Contact wells on a line

(a) A particle on the line has H = −d²/dx² − Σgᵢδ(x − xᵢ) (ħ²/2m = 1), with g = (3, 1, −2) at the points 0, 1, 2. Enclose the lowest energy E₀.
(b) As in (a), with g = (3, 3, −2).

Bounds are rounded outwards (lower ones down, upper ones up). Gaps and percentages come from the rounded numbers as printed.

(a) At fixed values v on the wells, the least ∫(ψ′² + κ²ψ²) is κv·Mv. A stretch of length L adds coth κL to M's diagonal at both ends and −1/sinh κL between them, and a half-line adds 1. So E₀ ≥ −κ² exactly when κM − diag g ≥ 0, and as no off-diagonal entry is positive it is enough that κ(Mv)ᵢ ≥ gᵢvᵢ for one positive v. Rational e^κ makes M rational.

κ = ln 6 gives (coth, 1/sinh) = (37/35, 12/35) for L = 1. With v = (1, 1, 1),
  (12/7) ln 6 ≥ 3, as (Mv)₁ = 72/35 − 12/35 = 12/7
  (10/7) ln 6 ≥ 1, as (Mv)₂ = −12/35 + 74/35 − 12/35 = 10/7
  (12/7) ln 6 ≥ −2, as (Mv)₃ = −12/35 + 72/35 = 12/7
so E₀ ≥ −ln²6 > −3.22.

κ = ln 5 gives (coth, 1/sinh) = (13/12, 5/12) for L = 1. With v = (2, 1, 1),
  (15/4) ln 5 ≥ 6, as (Mv)₁ = 25/6 − 5/12 = 15/4
  (11/12) ln 5 ≥ 1, as (Mv)₂ = −5/6 + 13/6 − 5/12 = 11/12
  (5/3) ln 5 ≥ −2, as (Mv)₃ = −5/12 + 25/12 = 5/3
so E₀ ≥ −ln²5 > −2.60.

κ = ln(9/2) gives (coth, 1/sinh) = (85/77, 36/77) for L = 1. Then v = (3, 1, 0) has Mv = (450/77, 62/77, −36/77), and κv·Mv = (1350/77 + 62/77) ln(9/2) < 27 + 1 = Σgv². So E₀ ≤ −ln²(9/2) < −2.26.

So −2.60 ≤ E₀ ≤ −2.26, a gap of 14% of |E₀|. Numerically (uncertified) E₀ ≈ −2.345. On the same scale the lower bounds −3.22 and −2.60 miss it by 37% and 11%, and the upper by 3.6%.

(b) κ = ln 8 gives (coth, 1/sinh) = (65/63, 16/63) for L = 1. With v = (1, 1, 1),
  (16/9) ln 8 ≥ 3, as (Mv)₁ = 128/63 − 16/63 = 16/9
  (14/9) ln 8 ≥ 3, as (Mv)₂ = −16/63 + 130/63 − 16/63 = 14/9
  (16/9) ln 8 ≥ −2, as (Mv)₃ = −16/63 + 128/63 = 16/9
so E₀ ≥ −ln²8 > −4.33.

κ = ln 6 gives (coth, 1/sinh) = (37/35, 12/35) for L = 1. With v = (4, 4, 1),
  (48/7) ln 6 ≥ 12, as (Mv)₁ = 288/35 − 48/35 = 48/7
  (236/35) ln 6 ≥ 12, as (Mv)₂ = −48/35 + 296/35 − 12/35 = 236/35
  (24/35) ln 6 ≥ −2, as (Mv)₃ = −48/35 + 72/35 = 24/35
so E₀ ≥ −ln²6 > −3.22.

κ = ln(11/2) gives (coth, 1/sinh) = (125/117, 44/117) for L = 1. Then v = (1, 1, 0) has Mv = (22/13, 206/117, −44/117), and κv·Mv = (22/13 + 206/117) ln(11/2) < 3 + 3 = Σgv². So E₀ ≤ −ln²(11/2) < −2.90.

So −3.22 ≤ E₀ ≤ −2.90, a gap of 10% of |E₀|. Numerically (uncertified) E₀ ≈ −3.061. On the same scale the lower bounds −4.33 and −3.22 miss it by 41% and 5.2%, and the upper by 5.3%.